Two-electron density-matrix bounds for carbodiimide (HNCNH), (8e, 8o)

The model geometry is C2, with these bond lengths in Å: each C–N 1.22; N1–H1, N2–H2 0.99. Angles: N1–C–N2 180°, H1–N1–C 126°. Dihedral: H1–N1–N2–H2 −98°. H is the Coulomb Hamiltonian of 8 electrons in the 8 natural orbitals of a ¹A CASSCF/cc-pVDZ solution, with 7 inner orbitals (4 a, 3 b) kept full. This finite model is defined by its integrals in double precision, and its lower bounds say nothing about the continuum.

Orbitals (C2 labels; main atomic weights):
1 (b): σ(N–H); N 2p 53%, H 1s 26%
2 (a): σ(N–H); N 2p 53%, H 1s 28%
3 (b): π(C–N); N 2p 75%, C 2p 21%
4 (a): nonbonding; N 2p 76%, C 2p 19%
5 (b): π*(C–N); C 2p 53%, N 2p 38%
6 (a): π*(C–N); C 2p 53%, N 2p 39%
7 (a): σ*(N–H); H 1s 55%, N 2p 20%, non-valence 10%
8 (b): σ*(N–H); H 1s 55%, N 2p 22%, non-valence 10%

The determinant Φ with occupations |22220000⟩ lies at −147.9051 hartree. E is H's lowest singlet eigenvalue, in millihartree (mEh) from there, and −E will be called the correlation energy. How closely does each positivity condition bound E, and what does it forbid?

Energy bounds are rounded outwards (lower ones down, upper ones up). The gaps and percentages that follow come from the printed numbers, and are rounded down where marked ≥.

⟨H⟩ is linear in the one- and two-electron density matrices (the moments), so its minimum under conditions that every state obeys is a lower bound, here certified in interval arithmetic. The minimizing moments are called the optimum. With annihilators a, occupations n = a†a and their total N, ⟨B†B⟩ ≥ 0 for any linear combination B of monomials aa (D), a†a† (Q) or a†a (G). For aaa (T1) or a†aa (T2), the three-electron terms cancel in ⟨B†B + BB†⟩ ≥ 0. The moments are spin-invariant, and obey the sum rules ⟨X(N − 8)⟩ = ⟨XS_z⟩ = 0 for X = 1 or a†a. So the 8 electrons form 10 singlet and 18 triplet pairs, as do the 8 holes. The 580 distinct moments fill blocks of these sizes.
operators | A | B
D, Q, spin 0 | 20 | 16
D, Q, spin 1 | 12 | 16
G, spin 0 | 32 | 32
G, spin 1 | 32 | 32
T1, spin 1/2 | 84 | 84
T1, spin 3/2 | 28 | 28
T2, spin 1/2 | 256 | 256
T2, spin 3/2 | 112 | 112

H couples Φ by V = 151 mEh to a function with occupations |22111100⟩ that lies Δ = 1122 above it, so those two alone reach about Δ/2 − √(V² + Δ²/4) = −20. Full CI (900 ¹A functions) gives a state Ψ with the leading weights |22220000⟩ 0.937, |22111100⟩ 0.017, |22202000⟩ 0.0065, |22020200⟩ 0.0057, |11220011⟩ 0.0049, |22022000⟩ 0.0032 and occupations 1.981, 1.981, 1.955, 1.953, 0.049, 0.047, 0.017, 0.017. Ψ proves E ≤ −96.615 and is numerically exact, so a lower bound's gap to that is its own slack. Among cheaper upper bounds, CISD (81 functions) gives −91.7, CISDT (289 functions) gives −92.6 and CISDTQ (611 functions) gives −96.528.

In the ladder, Pauli caps each spin orbital at one electron. An eigenvalue is the least value of a condition's mean square over B with coefficients of norm 1, and the last column has those below −10⁻⁵ of the next two conditions, at each optimum.
conditions | E ≥ | gap | gap over −E | seconds | eigenvalues
D | −6390 | 6293.385 | 6514% | 0.2 | Q −3.0, G −12
D+Pauli | −4947 | 4850.385 | 5020% | 0.2 | Q −1.0, G −6.0
DQ | −855 | 758.385 | 785% | 0.3 | G −3.0, T1 −0.50
DG | −115.22 | 18.605 | 19% | 0.4 | Q −0.028, T1 −0.029
DQG | −110.91 | 14.295 | 15% | 0.4 | T1 −0.0085, T2 −0.017
DQG+T1 | −99.78 | 3.165 | 3.3% | 0.9 | T2 −0.0032
DQG+T2 | −96.950 | 0.335 | 0.35% | 6.3 | T1 −0.00003
DQG+T1+T2 | −96.945 | 0.330 | 0.34% | 7.4 | –

D alone lets orbital 2 [σ(N–H)] hold 3.53 electrons, and Pauli closes 23% of the D gap.

The D+Pauli optimum violates Q, for example on orbitals 2 [σ(N–H)] and 4 [nonbonding]. For B = a†₂↑a†₄↑, B†B = (1−n₂↑)(1−n₄↑) = 1 − n₂↑ − n₄↑ + n₂↑n₄↑ has the mean 0.001 in Ψ, but −0.673 in that optimum. In all, Q closes 84% of the D+Pauli gap. Imposing this inequality alone gains next to nothing. All of Q on these 2 orbitals gives E ≥ −4941, or 0.1% of the gain from Q.

The DQ optimum violates G, for example on orbitals 1 [σ(N–H)], 3 [π(C–N)], 5 [π*(C–N)] and 8 [σ*(N–H)]. Take B₁ = a†₃↑a₁↑ and B₂ = a†₈↓a₅↓.
rounded mean of | Ψ | DQ
B₁†B₁ = n₁↑(1−n₃↑) = n₁↑ − n₁↑n₃↑ | 0.022 | −0.049
B₂†B₂ = n₅↓(1−n₈↓) = n₅↓ − n₅↓n₈↓ | 0.024 | −0.273
B₁†B₂ = a†₁↑a₃↑a†₈↓a₅↓ = a†₁↑a†₈↓a₅↓a₃↑ | 0.000 | −0.870
The last column's −0.273 for B₂ is already impossible, and the cross term makes it worse. For B = B₁ + B₂, ⟨B†B⟩ = −0.049 − 0.273 − 2×0.870 = −2.062, against 0.046 in Ψ. In all, G closes 98% of the DQ gap. Imposing this 2×2 block alone gives E ≥ −852, or 0.4% of the gain from G. All of G on these 4 orbitals gives E ≥ −844, or 1.5% of that gain.

The DG optimum violates Q, for example on orbitals 3 [π(C–N)], 4 [nonbonding] and 5 [π*(C–N)]. Take B₁ = a†₅↑a†₅↓, B₂ = a†₄↑a†₄↓ and B₃ = a†₃↑a†₃↓.
rounded mean of | Ψ | DG
B₁†B₁ = (1−n₅↑)(1−n₅↓) = 1 − n₅↑ − n₅↓ + n₅↑n₅↓ | 0.9630 | 0.9662
B₂†B₂ = (1−n₄↑)(1−n₄↓) = 1 − n₄↑ − n₄↓ + n₄↑n₄↓ | 0.0106 | 0.0144
B₃†B₃ = (1−n₃↑)(1−n₃↓) = 1 − n₃↑ − n₃↓ + n₃↑n₃↓ | 0.0099 | 0.0140
B₁†B₂ = a₅↓a₅↑a†₄↑a†₄↓ = a†₄↑a†₄↓a₅↓a₅↑ | −0.0811 | −0.1050
B₁†B₃ = a₅↓a₅↑a†₃↑a†₃↓ = a†₃↑a†₃↓a₅↓a₅↑ | −0.0570 | −0.0487
B₂†B₃ = a₄↓a₄↑a†₃↑a†₃↓ = a†₃↑a†₃↓a₄↓a₄↑ | 0.0090 | −0.0062
For B = B₁ + 6B₂ + 4B₃, the last column gives ⟨B†B⟩ = 0.9662 + 36×0.0144 + 16×0.0140 − 12×0.1050 − 8×0.0487 − 48×0.0062 = −0.2386, against 0.5058 in Ψ. In all, Q closes 23% of the DG gap. Imposing this 3×3 block alone gains next to nothing. All of Q on these 3 orbitals gains next to nothing.

The DQG optimum violates T1, for example on orbitals 4 [nonbonding] and 5, 6 [π*(C–N)]. For B = a₆↑a₅↑a₄↑ (braces are anticommutators), {B†, B} = n₄↑n₅↑n₆↑ + (1−n₄↑)(1−n₅↑)(1−n₆↑) = 1 − n₄↑ − n₅↑ − n₆↑ + n₄↑n₅↑ + n₄↑n₆↑ + n₅↑n₆↑ has the mean 0.0016 in Ψ, but −0.0010 in that optimum. In all, T1 closes 78% of the DQG gap. Imposing this inequality alone gives E ≥ −110.89, or 0.2% of the gain from T1. All of T1 on these 3 orbitals gives E ≥ −110.89, or 0.2% of that gain.

The DQG optimum violates T2, for example on orbitals 2 [σ(N–H)], 3 [π(C–N)], 4 [nonbonding] and 5, 6 [π*(C–N)]. Take B₁ = a†₆↓a₄↑a₂↑, B₂ = a†₄↓a₅↑a₃↑ and B₃ = a†₄↓a₆↑a₄↑, with {B₁†, B₂} = 0.
rounded mean of | Ψ | DQG
{B₁†, B₁} = n₂↑n₄↑(1−n₆↓) + (1−n₂↑)(1−n₄↑)n₆↓ = n₆↓ + n₂↑n₄↑ − n₂↑n₆↓ − n₄↑n₆↓ | 0.9560 | 0.9634
{B₂†, B₂} = n₃↑(1−n₄↓)n₅↑ + (1−n₃↑)n₄↓(1−n₅↑) | 0.0152 | 0.0178
{B₃†, B₃} = n₄↑(1−n₄↓)n₆↑ + (1−n₄↑)n₄↓(1−n₆↑) | 0.0139 | 0.0098
{B₁†, B₃} = [n₄↑ + (1−n₄↑)]a†₂↑a†₄↓a₆↓a₆↑ = a†₂↑a†₄↓a₆↓a₆↑ | −0.0220 | −0.0430
{B₂†, B₃} = [(1−n₄↓) + n₄↓]a†₃↑a†₅↑a₆↑a₄↑ = a†₃↑a†₅↑a₆↑a₄↑ | 0.0130 | 0.0133
For B = B₁ − 10B₂ + 14B₃, the last column gives ⟨B†B + BB†⟩ = 0.9634 + 100×0.0178 + 196×0.0098 − 28×0.0430 − 280×0.0133 = −0.2638, against 0.9444 in Ψ. In all, T2 closes 98% of the DQG gap. Imposing this 3×3 block alone gives E ≥ −110.87, or 0.3% of the gain from T2. All of T2 on these 5 orbitals gives E ≥ −109.39, or 11% of that gain.

T2 closes 90% of the DQG+T1 gap. Its eigenvalue −0.0032 at that optimum belongs to B = 0.31 n₆↑a₃↑ + 0.24 n₅↑a₃↑ − 0.22 a†₃↓a₄↓a₄↑ − 0.22 a†₅↑a₆↑a₄↑ + 0.22 n₆↓a₃↑ + …

The optima's moments, here and above, are uncertified. In this selection, n with no arrow counts both spins, and S is an orbital's spin.
rounded mean of | Ψ | DQG+T1+T2 | DQG+T1 | DQG | DQ
n₁ | 1.981 | 1.981 | 1.981 | 1.977 | 1.000
n₂ | 1.981 | 1.981 | 1.980 | 1.977 | 1.000
n₃ | 1.955 | 1.954 | 1.951 | 1.948 | 1.000
n₄ | 1.953 | 1.953 | 1.950 | 1.947 | 1.000
n₅ | 0.049 | 0.049 | 0.051 | 0.054 | 1.000
n₆ | 0.047 | 0.047 | 0.048 | 0.051 | 1.000
n₇ | 0.017 | 0.018 | 0.020 | 0.023 | 1.000
n₈ | 0.017 | 0.017 | 0.019 | 0.022 | 1.000
a†₅↑a†₅↓a₄↓a₄↑ | −0.081 | −0.081 | −0.085 | −0.100 | −0.001
a†₆↑a†₆↓a₃↓a₃↑ | −0.076 | −0.076 | −0.080 | −0.094 | −0.028
a†₅↑a†₅↓a₃↓a₃↑ | −0.057 | −0.057 | −0.055 | −0.049 | 0.001
S₃·S₄ | −0.012 | −0.012 | −0.011 | −0.006 | 0.328
S₅·S₆ | −0.012 | −0.012 | −0.010 | −0.007 | 0.089

So −96.945 ≤ E ≤ −96.615. CISD provably holds at least 91.7/110.91 ≥ 82.6% of the correlation energy by DQG, and 91.7/96.945 ≥ 94.5% by DQG+T1+T2.